Josephson array at offset charge 2/5 on the honeycomb lattice: moment bootstrap

On the infinite honeycomb lattice, each site has a phase θ and an integer charge n = −i∂/∂θ. A site has 3 neighbours. With ν = n − 2/5 and θ_ij = θ_i − θ_j,
H = ½ Σ ν_i² − ¼ Σ_⟨ij⟩ cos θ_ij.
Bound the ground-state energy per site, e.

Bounds and proved ranges are rounded outwards (lower ends down, upper ends up). Gaps come from the rounded bounds.

A first lower bound is an uncertainty relation. Let C + iS = ¼ Σ_j exp i(θ − θ_j) around a site, so that C² + S² ≤ 9/16. For A = ν − i(2/3)S, A†A ≥ 0 reads ν² ≥ (2/3)C − (4/9)S². A site's energy is at least ½ν² − ½C ≥ (2/9)C² − (1/6)C − 1/8, so e ≥ −5/32. Using instead ν² ≥ 0.16 and C ≤ 3/4 gives −0.295.

Trial states give the upper bounds −0.0080 from a mean-field product with ⟨n⟩ = 0.37 and |⟨exp iθ⟩| = 0.66; −0.0149 from a product of clusters of 4 sites.

The bootstrap works with the moments of a large periodic lattice's ground state, which stays a ground state when averaged over the space group, complex conjugation and the global phase. Let 1 be a neighbour of site 0, with a prime for another such neighbour, and average over the choices. Products are Weyl-ordered. Then
e = ½⟨ν²⟩ − (3/8)⟨cos(θ₀ − θ₁)⟩.
Minimizing this under constraints that the ground state obeys gives a lower bound. For any operators O, the matrix ⟨O†O′⟩ is positive (positivity), and ⟨[H, O]⟩ = 0 (stationarity). As no O can lower the energy, the matrix G(O, O′) = ½⟨O†[H, O′] + O′†[H, O]⟩ is positive too (stability). For example,
⟨[H, ν₀ exp i(θ₀ − θ₁)]⟩ = −1/8 − ¼⟨cos(θ₁ − θ₁′)⟩ − ⟨ν₀ν₁ cos(θ₀ − θ₁)⟩ + ⟨ν₀² cos(θ₀ − θ₁)⟩ + (1/8)⟨cos(2θ₀ − 2θ₁)⟩ + ¼⟨cos(2θ₀ − θ₁ − θ₁′)⟩ = 0
G(exp(iθ), exp(iθ)) = 1/2 + ⟨ν⟩
G(exp(−iθ), exp(−iθ)) = 1/2 − ⟨ν⟩
G(exp i(θ₀ − θ₁), exp i(θ₀ − θ₁)) = 1

The first rung is positivity for the operators 1, ν₀, and ν_j and exp ±iθ_0j for the 3 neighbours j of site 0. Later rungs add stationarity and stability, which grow with the moments in use, and these groups of operators (not counting any that the first rung has):
phases (19 operators): exp iθ within three steps
far (51 operators): ν and exp iθ_ij on bonds with an end within two steps
two-step (18 operators): exp iθ_ik for two-step paths ijk that contain site 0
doubles (36 operators): exp 2iθ_ij on bonds with an end within one step, and exp ±i(θ_ji + θ_jk) for paths ijk that contain site 0
kicks (112 operators): exp iθ_i times 1, ν_i, ν_j or exp iθ_ij, and adjoints, on the same bonds
currents (36 operators): ν_i exp ±iθ_ij there
integers: ⟨O†N(N − 1)O′⟩ is positive for phase factors O, as N = n₀ or n₀ + n_j is a whole number
Each dual certificate is checked in interval arithmetic. Its residual is controlled by a priori bounds from ⟨ν²⟩ ≤ 0.92, which holds because e is at most the energy of n = 0.

Each row keeps the earlier constraints. Where there was a choice, the first column shows the gap that each candidate would leave, and the best was taken. Gaps to −0.0149 are relative to the best trial state's gain over the state n = 0, which is 0.08 + 0.0149 = 0.0949.
gap if added | added | moments | largest matrix | e ≥ | gap | seconds (other candidates excluded)
– | first rung | 10 | 11 | −0.1256 | 117% | 0.02
phases 117%, far 105%, two-step 97%, doubles 84%, kicks 64%, currents 69%, integers 104%, stationarity 117%, stability 117% | kicks | 134 | 56 | −0.0759 | 64% | 0.1
phases 64%, far 64%, two-step 64%, doubles 64%, currents 64%, integers 41%, stationarity 63%, stability 64% | integers | 196 | 56 | −0.0540 | 41% | 0.2
phases 41%, far 41%, two-step 41%, doubles 41%, currents 33%, stationarity 38%, stability 41% | currents | 239 | 56 | −0.0465 | 33% | 0.3
phases 33%, far 33%, two-step 32%, doubles 33%, stationarity 33%, stability 33% | two-step | 417 | 65 | −0.0451 | 32% | 0.5
phases 32%, far 31%, doubles 31%, stationarity 31%, stability 32% | doubles | 534 | 101 | −0.0439 | 31% | 0.8
phases 31%, far 30%, stationarity 30%, stability 31% | far | 909 | 152 | −0.0429 | 30% | 2
phases 30%, stationarity 28%, stability 30% | stationarity | 909 | 152 | −0.0415 | 28% | 2
phases 28%, stability 28% | phases | 933 | 152 | −0.0415 | 28% | 2
– | stability | 1267 | 152 | −0.0415 | 28% | 4
The last rung has 50 stationarity equations. Its gap is 52% without integers, 34% without currents, 30% without far, 30% without two-step, 30% without doubles, 30% without stationarity and still 28% without any one of kicks, phases or stability.

Some optimal moments of the first and last rungs follow. They are uncertified, and quantities at an optimum use their unrounded values. Extremizing a moment on the last rung, with the energy held below the best trial state's, proves a range for it. A dash marks a first-rung moment that isn't in e.
moment | first rung | last rung | proved range
⟨ν⟩ | – | −0.04 | −0.26 to 0.20
⟨ν²⟩ | 0.14 | 0.29 | 0.23 to 0.39
⟨cos(θ₀ − θ₁)⟩ | 0.52 | 0.50 | 0.34 to 0.56
⟨ν₀ν₁⟩ | – | −0.07 | −0.17 to 0.06
⟨cos(2θ₀ − 2θ₁)⟩ | – | 0.05 | −0.04 to 0.12
The mean charge ⟨n⟩ = ⟨ν⟩ + 2/5 is strictly between 0 and 1, which excludes a Mott insulator of integer filling. In all, −0.0415 ≤ e ≤ −0.0149.

With kicks, integers, currents, two-step and doubles added, at other Josephson couplings:
factor | e ≥ | trial state's e | ⟨ν⟩
1/4 | 0.0753 | 0.0771 | −0.41 to −0.14
1/2 | 0.043 | 0.059 | −0.36 to 0.14
2 | −0.258 | −0.208 | −0.33 to 0.33
4 | −0.769 | −0.715 | −0.33 to 0.33